A sum of squares for a compass model on a square with a triangular roof

Each site has a spin ½ with Pauli matrices X, Y, Z, and a string is a product of these. Enclose the lowest eigenvalue E₀ of
  (a) H = −Y₁Y₂ − X₁X₄ − Z₁Z₅ − X₂X₃ − X₂X₅ − Z₃Z₄
  (b) H = −Y₁Y₂ − 2Z₁Z₄ − X₁X₅ − 2Z₂Z₃ − 4X₂X₅ − X₃X₄
  (c) H = 2Y₁Y₂ + 3X₁X₄ + 4Z₁Z₅ + 3Z₂Z₃ + 4X₂X₅ + 3Y₃Y₄

Bounds are rounded outwards (lower ones down, upper ones up). Unless stated otherwise, percentages come from the rounded numbers as printed.

(a) Giving each term its own lowest eigenvalue, E₀ ≥ −6. The aim is to write the energy as a constant plus squares A†A, whose means cannot be negative. In A†A, two strings with real coefficients leave a cross term only if they commute, and a relative factor i reverses that. Take
  A₁ = 2 − 2X₂X₃ − iX₂Y₃Z₄
    A₁†A₁ = 9 − 8X₂X₃ − 4Z₃Z₄
  A₂ = 2 − 2X₁X₄ − Z₃Z₄ + iZ₁Y₂X₄ − iY₁X₄Z₅
    A₂†A₂ = 11 − 8X₁X₄ − 4Z₃Z₄ − 4Y₁Y₂ − 4Z₁Z₅ + 2Z₁Y₂Z₃Y₄ − 2Y₁Z₃Y₄Z₅
  A₃ = 2 − 3Y₁Y₂ − 3Z₁Z₅ + iX₁Z₃Y₄ − 2iY₁Z₂X₅ + 2iZ₁X₂Y₅
    A₃†A₃ = 31 − 12Y₁Y₂ − 12Z₁Z₅ − 6Z₁Y₂Z₃Y₄ − 24X₂X₅ + 6Y₁Z₃Y₄Z₅
Let W = 3A₁†A₁ + 3A₂†A₂ + A₃†A₃, and compare it with the energy term by term:
operator | coefficient in W | in 24H
Y₁Y₂ | 3·(−4) − 12 = −24 | −24
X₁X₄ | 3·(−8) = −24 | −24
Z₁Z₅ | 3·(−4) − 12 = −24 | −24
X₂X₃ | 3·(−8) = −24 | −24
X₂X₅ | −24 | −24
Z₃Z₄ | 3·(−4) + 3·(−4) = −24 | −24
Z₁Y₂Z₃Y₄ | 3·2 − 6 = 0 | 0
Y₁Z₃Y₄Z₅ | 3·(−2) + 6 = 0 | 0
1 | 3·9 + 3·11 + 31 = 91 | 0
So 24H = W − 91. As ⟨W⟩ ≥ 0, E₀ ≥ −91/24 ≥ −3.7917.

For an upper bound, take these blocks side by side (unnormalized, with Z = 1 on ↑):
  7|↑↑↑⟩ − 5|↑↑↓⟩ − 6|↑↓↑⟩ + 3|↑↓↓⟩ + 3|↓↑↑⟩ − 6|↓↑↓⟩ − 5|↓↓↑⟩ + 7|↓↓↓⟩ on sites 1, 2 and 5, with ⟨X₁⟩ = ⟨X₂X₅⟩ = 6/7, ⟨X₂⟩ = −114/119, ⟨Y₁Y₂⟩ = 2/7, ⟨Z₁Z₅⟩ = 3/7
  5|↑↑⟩ + 3|↑↓⟩ − 3|↓↑⟩ − 5|↓↓⟩ on sites 3 and 4, with ⟨X₃⟩ = −15/17, ⟨X₄⟩ = 15/17, ⟨Z₃Z₄⟩ = 8/17
A term's mean is the product of its parts' means in the blocks. This gives ⟨H⟩ = −2/7 − (6/7)·(15/17) − 3/7 − (−114/119)·(−15/17) − 6/7 − 8/17 = −1053/289 ≤ −3.6435.

Hence −3.7917 ≤ E₀ ≤ −3.6435, a gap of 4.1% of the trial energy's depth below the spectrum's mean (at 0). Numerically (uncertified) E₀ ≈ −3.6853, so the lower bound has 72% of the slack. Of the unrounded lower bound's slack in the ground state, in shares rounded to add up, the squares in turn hold 42%, 31%, 27%.

(b) Term by term, E₀ ≥ −11. Take
  A₁ = 3 − 2Z₁Z₄ − X₁X₅ − X₃X₄
    A₁² = 15 − 12Z₁Z₄ − 6X₁X₅ − 6X₃X₄ + 2X₁X₃X₄X₅
  A₂ = 4 − Y₁Y₂ − 4X₂X₅ − 2iY₂Z₃X₅
    A₂†A₂ = 37 − 8Y₁Y₂ − 32X₂X₅ − 16Z₂Z₃
Let W = 4A₁² + 3A₂†A₂:
operator | in W | in 24H
Y₁Y₂ | 3·(−8) = −24 | −24
Z₁Z₄ | 4·(−12) = −48 | −48
X₁X₅ | 4·(−6) = −24 | −24
Z₂Z₃ | 3·(−16) = −48 | −48
X₂X₅ | 3·(−32) = −96 | −96
X₃X₄ | 4·(−6) = −24 | −24
X₁X₃X₄X₅ | 4·2 = 8 | 0
1 | 4·15 + 3·37 = 171 | 0
So 24H = W − 171 − 8X₁X₃X₄X₅. As ⟨W⟩ ≥ 0 and no string's mean exceeds 1 in size, E₀ ≥ (−171 − 8)/24 = −179/24 ≥ −7.4584.

For an upper bound, take these blocks side by side:
  5|↑↑⟩ + 2|↑↓⟩ + 2|↓↑⟩ + 5|↓↓⟩ on sites 1 and 4, with ⟨X₁⟩ = ⟨X₄⟩ = 20/29, ⟨Y₁⟩ = 0, ⟨Z₁Z₄⟩ = 21/29
  3|↑↑↑⟩ + 3|↑↑↓⟩ + 2|↑↓↑⟩ + 2|↑↓↓⟩ + 2|↓↑↑⟩ + 2|↓↑↓⟩ + 3|↓↓↑⟩ + 3|↓↓↓⟩ on sites 2, 3 and 5, with ⟨Y₂⟩ = 0, ⟨X₃⟩ = ⟨X₂X₅⟩ = 12/13, ⟨X₅⟩ = 1, ⟨Z₂Z₃⟩ = 5/13
This gives ⟨H⟩ = −2·(21/29) − 20/29 − 2·(5/13) − 4·(12/13) − (12/13)·(20/29) = −2728/377 ≤ −7.2360.

Hence −7.4584 ≤ E₀ ≤ −7.2360, a gap of 3.1% of the trial energy's depth below the spectrum's mean (at 0). Numerically E₀ ≈ −7.3617, so the upper bound has 57% of the slack. The squares hold 15%, 48%, and the leftover terms 37%.

(c) Term by term, E₀ ≥ −19. Take
  A₁ = 8Y₁Y₂ − 3Y₃Y₄ − 5iY₁Z₂X₅ + 5iX₁Y₂Z₅
    A₁†A₁ = 123 − 48Y₁Y₂Y₃Y₄ + 80X₂X₅ + 80Z₁Z₅
  A₂ = X₁Y₃Z₄ + Z₂X₃Y₄ + Y₂Z₃X₅ + Y₁X₄Z₅ − Z₁X₂Y₅
    A₂² = 5 − 2X₁Z₂Z₃X₄ − 2Z₁Y₃Y₄Z₅ − 2X₂Y₃Y₄X₅ − 2Z₁Z₂Z₃Z₅ − 2X₁X₂X₄X₅
  A₃ = 10 + 2Y₁Y₂ + 3X₁X₄ + 3Z₁Z₅ + 3Z₂Z₃ + 3X₂X₅ + 3Y₃Y₄
    A₃² = 149 + 40Y₁Y₂ + 60X₁X₄ + 60Z₁Z₅ + 60Z₂Z₃ + 60X₂X₅ + 60Y₃Y₄ + 12Y₁Y₂Y₃Y₄ + 18X₁Z₂Z₃X₄ + 18X₁X₂X₄X₅ + 18Z₁Z₂Z₃Z₅ + 18Z₁Y₃Y₄Z₅ + 18X₂Y₃Y₄X₅
Let W = A₁†A₁ + 36A₂² + 4A₃²:
operator | in W | in 80H
Y₁Y₂ | 4·40 = 160 | 160
X₁X₄ | 4·60 = 240 | 240
Z₁Z₅ | 80 + 4·60 = 320 | 320
Z₂Z₃ | 4·60 = 240 | 240
X₂X₅ | 80 + 4·60 = 320 | 320
Y₃Y₄ | 4·60 = 240 | 240
Y₁Y₂Y₃Y₄ | −48 + 4·12 = 0 | 0
X₁Z₂Z₃X₄ | 36·(−2) + 4·18 = 0 | 0
Z₁Y₃Y₄Z₅ | 36·(−2) + 4·18 = 0 | 0
X₂Y₃Y₄X₅ | 36·(−2) + 4·18 = 0 | 0
Z₁Z₂Z₃Z₅ | 36·(−2) + 4·18 = 0 | 0
X₁X₂X₄X₅ | 36·(−2) + 4·18 = 0 | 0
1 | 123 + 36·5 + 4·149 = 899 | 0
So 80H = W − 899. Thus E₀ ≥ −11.2375.

For an upper bound, take these blocks side by side:
  |↑↑↑⟩ − |↑↑↓⟩ + 2|↑↓↑⟩ − 5|↑↓↓⟩ − 2|↓↑↑⟩ + 2|↓↑↓⟩ − 4|↓↓↑⟩ + 2|↓↓↓⟩ on sites 1, 2 and 5, with ⟨X₁⟩ = −44/59, ⟨Z₂⟩ = −39/59, ⟨Y₁Y₂⟩ = −16/59, ⟨Z₁Z₅⟩ = −33/59, ⟨X₂X₅⟩ = −38/59
  3|↑↑⟩ + 3|↑↓⟩ − |↓↑⟩ + |↓↓⟩ on sites 3 and 4, with ⟨Z₃⟩ = ⟨X₄⟩ = 4/5, ⟨Y₃Y₄⟩ = −3/5
This gives ⟨H⟩ = 2·(−16/59) + 3·(−44/59)·(4/5) + 4·(−33/59) + 3·(−39/59)·(4/5) + 4·(−38/59) + 3·(−3/5) = −3107/295 ≤ −10.5322.

Hence −11.2375 ≤ E₀ ≤ −10.5322, a gap of 6.7% of the trial energy's depth below the spectrum's mean (at 0). Numerically E₀ ≈ −10.9364, so the upper bound has 57% of the slack. The squares hold 8%, 82%, 10%.